Concavity in a coupling for atoms coupled to cavities on a sawtooth ring of four triangles

The bonds ⟨ij⟩ are 1–2, 1–3, 1–7, 1–8, 2–3, 3–4, 3–5, 4–5, 5–6, 5–7, 6–7, 7–8. N bosonic excitations hop by −Σ t(bᵢ†bⱼ + bⱼ†bᵢ). On sites 2, 4, 6 and 8 a two-level atom holds at most one, at energy δ, and elsewhere a cavity holds any number, at energy 0. Bound the lowest eigenvalue E(δ) over the whole range given, and at its midpoint the ground-state mean O of dH/dδ, which is the number of excited atoms.
  (a) N = 2; t = 1; −10 ≤ δ ≤ −6
  (b) N = 2; t = 3; −3 ≤ δ ≤ −1
  (c) N = 2; t = 3; 2 ≤ δ ≤ 6

Bounds are rounded outwards (lower ones down, upper ones up). Percentages come from the rounded numbers as printed.

(a) Use the symmetric wavefunction ψ of the N positions, labelled by the sites' occupations. A hop from a site with n bosons then carries a factor n. No off-diagonal element is positive, so by Perron–Frobenius some ground state is nonnegative and has every symmetry. Up to the site permutations (1 3 5 7)(2 4 6 8) and (1 3)(4 8)(5 7), the amplitudes (with their weights) are ψ₁ on 20000000 (4), ψ₂ on 11000000 (16), ψ₃ on 10100000 (8), ψ₄ on 10010000 (16), ψ₅ on 10001000 (4), ψ₆ on 01010000 (8), ψ₇ on 01000100 (4). The weight w counts the configurations that share an amplitude, times N!/Π nᵢ!. H is symmetric for the squared norm Σ wψ², and ⟨H⟩ = Σ wψ(Hψ)/Σ wψ². On the amplitudes, H acts as
  (Hψ)₁ = −4ψ₂ − 4ψ₃
  (Hψ)₂ = −ψ₁ + (−1 + δ)ψ₂ − ψ₃ − ψ₄ − ψ₆
  (Hψ)₃ = −2ψ₁ − 2ψ₂ − 2ψ₄ − 2ψ₅
  (Hψ)₄ = −ψ₂ − ψ₃ + (−1 + δ)ψ₄ − ψ₅ − ψ₆ − ψ₇
  (Hψ)₅ = −4ψ₃ − 4ψ₄
  (Hψ)₆ = −2ψ₂ − 2ψ₄ + 2δψ₆
  (Hψ)₇ = −4ψ₄ + 2δψ₇

For any positive ψ, the lowest level is a weighted average of the entry-by-entry ratios Hψ/ψ, as the overlap of ψ with that nonnegative ground state shows. So the least ratio is a lower bound (Barta). Barta's bound at the two ends:
  at δ = −10, ψ = (2, 6, 3, 11, 3, 42, 54) gives Hψ = (−36, −124, −44, −229, −56, −874, −1124) and E ≥ −229/11 ≥ −20.82
  at δ = −6, ψ = (7, 13, 8, 21, 9, 47, 58) gives Hψ = (−84, −174, −100, −282, −116, −632, −780) and E ≥ −390/29 ≥ −13.45
A minimum of linear functions is concave, so in between E lies above the chord through these bounds: E ≥ −2.395 + 1.8425δ.

The trial state (1, 2, 1, 4, 1, 12, 15) gives
  E ≤ [−48 − 640 − 128 − 2240 − 80 − 1152 − 960 + (64 + 256 + 2304 + 1800)δ]/(4 + 64 + 8 + 256 + 4 + 1152 + 900) = (−5248 + 4424δ)/2388,
so −17.135 ≤ E(−8) ≤ −17.01. The midpoint's ground state is a trial state at both ends, so E(midpoint ± s) ≤ E(midpoint) ± sO. Thus (−13.45 + 17.01)/2 ≤ O ≤ (−17.01 + 20.82)/2, or 1.780 ≤ O ≤ 1.905. Numerically (uncertified) E(−8) ≈ −17.025 and O ≈ 1.854, so the range is 6.7% of |O|.

(b) Now
  (Hψ)₁ = −12ψ₂ − 12ψ₃
  (Hψ)₂ = −3ψ₁ + (−3 + δ)ψ₂ − 3ψ₃ − 3ψ₄ − 3ψ₆
  (Hψ)₃ = −6ψ₁ − 6ψ₂ − 6ψ₄ − 6ψ₅
  (Hψ)₄ = −3ψ₂ − 3ψ₃ + (−3 + δ)ψ₄ − 3ψ₅ − 3ψ₆ − 3ψ₇
  (Hψ)₅ = −12ψ₃ − 12ψ₄
  (Hψ)₆ = −6ψ₂ − 6ψ₄ + 2δψ₆
  (Hψ)₇ = −12ψ₄ + 2δψ₇

Barta's bound at the two ends:
  at δ = −3, ψ = (54, 38, 56, 45, 58, 34, 37) gives Hψ = (−1128, −795, −1170, −939, −1212, −702, −762) and E ≥ −795/38 ≥ −20.93
  at δ = −1, ψ = (36, 22, 37, 25, 38, 16, 17) gives Hψ = (−708, −430, −726, −490, −744, −314, −334) and E ≥ −59/3 ≥ −19.67
The chord gives E ≥ −19.04 + 0.63δ.

The trial state (14, 9, 14, 10, 14, 7, 8) gives
  E ≤ [−15456 − 23328 − 31584 − 29760 − 16128 − 6384 − 3840 + (1296 + 1600 + 784 + 512)δ]/(784 + 1296 + 1568 + 1600 + 784 + 392 + 256) = (−126480 + 4192δ)/6680,
so −20.300 ≤ E(−2) ≤ −20.18. The ends then give (−19.67 + 20.18) ≤ O ≤ (−20.18 + 20.93), or 0.510 ≤ O ≤ 0.750. Numerically E(−2) ≈ −20.198 and O ≈ 0.627, so the range is 38% of |O|.

(c) Now
  (Hψ)₁ = −12ψ₂ − 12ψ₃
  (Hψ)₂ = −3ψ₁ + (−3 + δ)ψ₂ − 3ψ₃ − 3ψ₄ − 3ψ₆
  (Hψ)₃ = −6ψ₁ − 6ψ₂ − 6ψ₄ − 6ψ₅
  (Hψ)₄ = −3ψ₂ − 3ψ₃ + (−3 + δ)ψ₄ − 3ψ₅ − 3ψ₆ − 3ψ₇
  (Hψ)₅ = −12ψ₃ − 12ψ₄
  (Hψ)₆ = −6ψ₂ − 6ψ₄ + 2δψ₆
  (Hψ)₇ = −12ψ₄ + 2δψ₇

Barta's bound at the two ends:
  at δ = 2, ψ = (58, 29, 59, 32, 60, 17, 18) gives Hψ = (−1056, −527, −1074, −581, −1092, −298, −312) and E ≥ −528/29 ≥ −18.21
  at δ = 6, ψ = (46, 18, 46, 19, 46, 8, 8) gives Hψ = (−768, −303, −774, −321, −780, −126, −132) and E ≥ −390/23 ≥ −16.96
The chord gives E ≥ −18.835 + 0.3125δ.

The trial state (9, 4, 9, 4, 9, 2, 2) gives
  E ≤ [−5616 − 5376 − 11232 − 5760 − 5616 − 768 − 384 + (256 + 256 + 64 + 32)δ]/(324 + 256 + 648 + 256 + 324 + 32 + 16) = (−34752 + 608δ)/1856,
so −17.585 ≤ E(4) ≤ −17.41. The ends then give (−16.96 + 17.41)/2 ≤ O ≤ (−17.41 + 18.21)/2, or 0.225 ≤ O ≤ 0.400. Numerically E(4) ≈ −17.424 and O ≈ 0.332, so the range is 53% of |O|.